Torsional levels of cyclopropanecarbonyl fluoride

Let φ be the O–C–C–H dihedral angle of cyclopropanecarbonyl fluoride (SMILES O=C(F)C1CC1). In cm⁻¹, on 2π-periodic functions,

H = −F d²/dφ² + V, F = 0.872, V = 1113 + 234 cos φ − 1045 cos 2φ − 166 cos 3φ.

V was fitted to MP2/def2-TZVP energies along a relaxed scan (rms error 8 cm⁻¹), and F to the inverse reduced moment of inertia; the rounded numbers define H. Let E₀ < E₁ < … be the levels whose states are even in φ. Bound the ground level E₀ and the spacings above it, and find what they prove about the shape of cyclopropanecarbonyl fluoride. All claims are about this model, not about experiment.

Bounds, including derived ones, the tabulated min U and any figure marked "at least", are rounded outwards (lower ones down, upper ones up). Percentages come from the printed numbers.

Between 0° and 180°, V peaks at 81° (2218.9). The well at 0° has V = 136.0000 and V″ = 5440.000, so its harmonic quantum is √(2·0.872·5440.000) = 97.4031 and its harmonic ground level 184.7016. The well at 180° has V = 0.0000 and V″ = 2920.000, so its harmonic quantum is √(2·0.872·2920.000) = 71.3616 and its harmonic ground level 35.6808.

For any S(φ), Barta's inequality with exp S gives E₀ ≥ min U, where U = V − 0.872(S″ + S′²). A cosine series S makes U a polynomial in cos φ, whose minimum is checked by Sturm's theorem.

S = −40.8 cos φ gives U ≈ 387.217 + 198.422 cos φ − 319.217 cos 2φ − 166.000 cos 3φ, with the minima 100 at 0° and 35.513 at 173°.

S = −49.21 cos φ − 2.094 cos 2φ gives a U with the minima 35.6276 at 57° and 35.6025 at 174°.

S = −48.9429297 cos φ − 1.83451436 cos 2φ + 0.08491757 cos 3φ gives a U with the minima 88 at 0°, 35.613016 at 168° and 35.613015 at 177°.

cosines in S | best min U found | distance to the upper bound 35.613018, relative to the zero-point energy 35.6 | time
1 | 35.51 | 0.29% | 80 ms
2 | 35.602 | 0.031% | 100 ms
3 | 35.613015 | 8.4×10⁻⁶% | 200 ms

Excited levels need another argument. Keep cos mφ for m ≤ M. Within the omitted waves H ≥ 0.872m², and only the first 3 of them couple back, so a finite matrix bounds every level from below. That floor passes E₂ only from m ≈ √(184.4/0.872) = 14.5. The upper ends are Ritz values, and the results after this table use M = 40.

M | E₀ | E₂ | time
8 | [−212, 52] | [68, 388] | 7 ms
16 | [−37, 36] | [36, 187] | 10 ms
24 | [35.61281, 35.61309] | [184.373, 184.404] | 20 ms
32 | [35.613017, 35.613018] | [184.400138, 184.400144] | 30 ms
40 | [35.613017, 35.613018] | [184.400141, 184.400142] | 30 ms

In this table Barta's bound with 3 cosines is passed at M = 32. The lowest harmonic level, 35.6808, is too high by at least 0.067.

With E₁ in [177.4935, 177.4936], the spacing E₁ − E₀ is 141.88 to 141.89. The same truncation works in the other sector, where the bounds are subtracted before rounding. Among sin mφ, the lowest level is 71.085 to 71.086 above E₀. E₀ is about 2183.3 below the lowest peak, at 81°.

Which levels belong to the well at 0°? A Ritz vector's residual, over the certified distance to the neighbouring levels, bounds the error in any probability (Davis–Kahan), here by 8×10⁻⁵. The weights from 0° to 81°, with its symmetric images, are:

level | energy | weight
E₀ | [35.613017, 35.613018] | ≤ 0.001
E₁ | [177.4935, 177.4936] | ≤ 0.001
E₂ | [184.400141, 184.400142] | ≥ 0.999

So E₂ is the first of these levels to lie mostly in that range, and it is below the well's rim, 2218.9. That conformer of cyclopropanecarbonyl fluoride is 148.78 to 148.79 cm⁻¹ above the ground level. Against the well at 180°, the minima alone would say 136.00, and the harmonic levels 149.02.

Gaps and ratios use the printed bounds unless stated. Intermediate decimals and uncertified values are each rounded from full precision, but the harmonic levels and the differences between wells use the printed ones.